12 repelling beads joined by 18 springs

Classical beads a to l move in three dimensions. Each of the springs ab, al, bc, be, bf, cd, cj, de, ef, eh, fg, fl, gh, hi, ij, ik, jk, kl has the energy r²/2, and each of the 66 pairs of beads adds 1/r, r being their distance. Springs can cross. Enclose the lowest energy E₀.

Bounds are rounded outwards (lower ones down, upper ones up), the best c down, and energies in other dimensions up. Gaps come from the printed bounds.

For any w > 0, 1/r ≥ m(w) − wr²/2 with m = (3/2)w^(1/3), and equality at w = 1/r³. Giving each pair a weight w leaves Σ m(w) plus a quadratic form in the positions, with the matrix Ω = L − L(w), where L is the springs' graph Laplacian and L(w) that of the weights. So Ω ⪰ 0 proves E₀ ≥ Σ m(w).

Equal weights. The degrees are 2, 4, 3, 2, 4, 4, 2, 3, 3, 3, 3, 3, and det(λ − L) = λ(λ − 1)(λ − 3)(λ − 4)(λ⁴ − 14λ³ + 67λ² − 126λ + 75)². Its lowest nonzero root, 1, must cover the eigenvalue 12w of L(w), so w = 0.08333 (rounded down) and E₀ ≥ 43.24.

Paths. There are 18, 27, 21 pairs at graph distances D = 1, 2, 3. Try w = c/D³. By Cauchy–Schwarz a pair's r² is at most D times the sum of r² along a shortest path, so it loads each spring there by c/D², shared equally among such paths. The loads, divided by c, are
bc cj eh fl hi kl: 1 + 4/4 + (14/3)/9 = 2.5185
ab de fg: 1 + 3/4 + (11/3)/9 = 2.1574
be bf ef: 1 + 3/4 + (8/3)/9 = 2.0463
al cd gh ij ik jk: 1 + 2/4 + (8/3)/9 = 1.7963
Loads up to 1 keep Ω ⪰ 0, so c ≈ 0.3971. The unrounded c gives m ≈ 1.1025, 0.5512, 0.3675 and E₀ ≥ 42.44. Testing Ω directly allows c = 0.5453, for 47.18.

Free weights. E is convex in the Gram matrix of the beads, so its minimum in 11 dimensions is easy to find, and its unrounded distances give the best w, here rounded down.
pairs | D | r | w | m
ab de fg | 1 | 1.370 | 0.389 | 1.0950
al cd gh | 1 | 1.240 | 0.524 | 1.2093
bc eh fl | 1 | 1.480 | 0.308 | 1.0130
be bf ef | 1 | 1.259 | 0.5 | 1.1906
cj hi kl | 1 | 1.521 | 0.284 | 0.9860
ij ik jk | 1 | 1.214 | 0.558 | 1.2349
ac dh gl | 2 | 2.494 | 0.0644 | 0.6012
ae bg df | 2 | 2.518 | 0.0626 | 0.5956
af bd eg | 2 | 1.808 | 0.169 | 0.8293
ak dj gi | 2 | 2.516 | 0.0628 | 0.5962
bh cf el | 2 | 2.379 | 0.0742 | 0.6303
bj ei fk | 2 | 2.367 | 0.0754 | 0.6337
bl ce fh | 2 | 1.707 | 0.201 | 0.8787
ci hk jl | 2 | 2.315 | 0.0806 | 0.6479
ck hj il | 2 | 2.320 | 0.08 | 0.6463
ad ag dg | 3 | 3.140 | 0.0323 | 0.4777
ah cg dl | 3 | 3.266 | 0.0286 | 0.4587
ai dk gj | 3 | 3.276 | 0.0284 | 0.4576
aj di gk | 3 | 2.926 | 0.0399 | 0.5126
bi ek fj | 3 | 2.698 | 0.0509 | 0.5559
bk ej fi | 3 | 2.442 | 0.0686 | 0.6140
ch cl hl | 3 | 2.519 | 0.0625 | 0.5953
Ω has the diagonal 0.567, 1.601, 1.23, 0.567, 1.601, 1.601, 0.567, 1.23, 1.113, 1.113, 1.113, 1.23, and exact elimination finds only the positive pivots 0.567, 0.943, 0.812, 0.374, 0.547, 0.751, 0.295, 0.183, 0.01, 0.009, 0.004. So E₀ ≥ 49.379. Weights of 14 digits (0.01 s) give 49.396031, and with the best of 150 descents in 3D,
49.396031 ≤ E₀ ≤ 49.396032.

Relative to the upper bound, the gap is 12% with equal weights, 14% with paths, 4.5% with the best c and under 0.0001% with free weights. The relaxed optimum spans 3 dimensions (numerically), with Σx² = 10.1, 9.63, 9.63 along its principal axes. The best energies found in 1D (70.2369) and in 2D (52.6915) obey the same bound.